An off-centre donor in a flat parabolic wire

The confinement has ω_x = 4. In effective atomic units and without spin, H = ½p² + 8(x − 0.5)² − 1/r. Enclose E, the second level with even parity under y → −y, in the 2D continuum.

Bounds, including intermediate ones, are rounded outwards (lower ones down, upper ones up), and each ε up to which W ≥ 0 is proved is rounded down. Gaps and percentages come from the printed numbers.

Expanded, H = H₀ − 1/r with H₀ = ½p² + 8x² − 8x + 2. Its normal modes have Ω = 4 along x, and motion along y is free. So its spectrum in the sector starts at E₀ = 2.

Dropping the harmonic terms leaves the Coulomb level n = 3/2, so E ≥ −2/9. Giving 0.205p² to the attraction puts its level n = 3/2 at −(2/9)/0.41. Then H₀ − 0.205p² starts at 2·√0.59 ≥ 1.5362. Together, E ≥ 0.9941.

To prove E ≥ ε, show that H − ε has at most one negative eigenvalue. For a share t of the kinetic energy, write H − ε = [t(p² + λ²)/2 − 1/r] + W. The bracket is diagonal in the Sturmians, which are Coulomb functions with the common exponent λ and ⟨1/r⟩ = 1. Its entries are tλn − 1, with n = radial nodes + |m| + ½, so only the first few are negative. If W ≥ 0, then W ≥ WP(PWP)⁻¹PW for any projector P (Aronszajn), and with P on a few Sturmians that leaves a finite matrix.

Now P takes all Sturmians with n ≤ N. The upper bound is Rayleigh–Ritz's in the same shells, with its own λ, and both are checked in interval arithmetic.
N | functions | λ | t | lower | upper | gap/binding | seconds, given λ
3/2 | 3 | 2.4 | 0.23 | 1.09 | 5.4 | 19 | 0.02
5/2 | 6 | 3 | 0.12 | 1.31 | 4.4 | 14 | 0.03
9/2 | 15 | 3 | 0.081 | 1.55 | 3.0 | 6.5 | 0.03
13/2 | 28 | 3 | 0.064 | 1.64 | 2.34 | 3.2 | 0.03
19/2 | 55 | 4 | 0.032 | 1.711 | 2.00 | 1.3 | 0.04
27/2 | 105 | 4 | 0.029 | 1.738 | 1.859 | 0.55 | 0.07
39/2 | 210 | 4 | 0.0274 | 1.753 | 1.801 | 0.22 | 0.4
55/2 | 406 | 5 | 0.0173 | 1.765 | 1.7826 | 0.079 | 1
71/2 | 666 | 5 | 0.0168 | 1.7726 | 1.7785 | 0.027 | 4
The binding energy obeys 0.2215 ≤ E₀ − E ≤ 0.2274, and relative gaps use its lower end. The earlier lower bounds fall short of the best upper one by 903% (free atom) and 354% (shared kinetic energy).

Keeping only the lowest angular momenta, at N = 39/2 and the same λ, with t searched afresh:
max abs(m) | its weight in ψ at N = 71/2 (uncertified) | lower | upper
0 | 0.2165 | 0.82 | 8.2
1 | 0.0184 | 1.00 | 4.0
2 | 0.2764 | 1.43 | 3.8
3 | 0.0792 | 1.47 | 2.9
4 | 0.1191 | 1.61 | 2.9

At N = 39/2 and λ = 4, a small t leaves more Sturmians with tλn < 1, and a large t makes W ≥ 0 fail sooner:
t | 1/(tλ) | W ≥ 0 is proved up to ε = | lower
0.003 | 83.3 | 1.9729 | none found
0.007 | 35.7 | 1.9369 | none found
0.02 | 12.5 | 1.8198 | 1.46
0.0274 | 9.12 | 1.7532 | 1.753
0.054 | 4.63 | 1.5132 | 1.513

The best Ritz function's moments (uncertified) are ⟨1/r⟩ ≈ 0.451, ⟨x²⟩ ≈ 0.370, ⟨y²⟩ ≈ 12.5 and ⟨x⟩ ≈ 0.493.

Other levels, bounded the same way:
sector | level | lower | upper | level − E ≥ | ≤
odd in y | 1 | 1.6413 | 1.6447 | −0.1372 | −0.1279
even in y | 1 | −0.10699 | −0.10696 | −1.88549 | −1.87956

Varying a factor on the confining frequencies:
factor | E₀ | binding at least | at most
0.3 | 0.6 | 0.24175 | 0.24182
0.7 | 1.4 | 0.2296 | 0.2351
1 | 2 | 0.2215 | 0.2274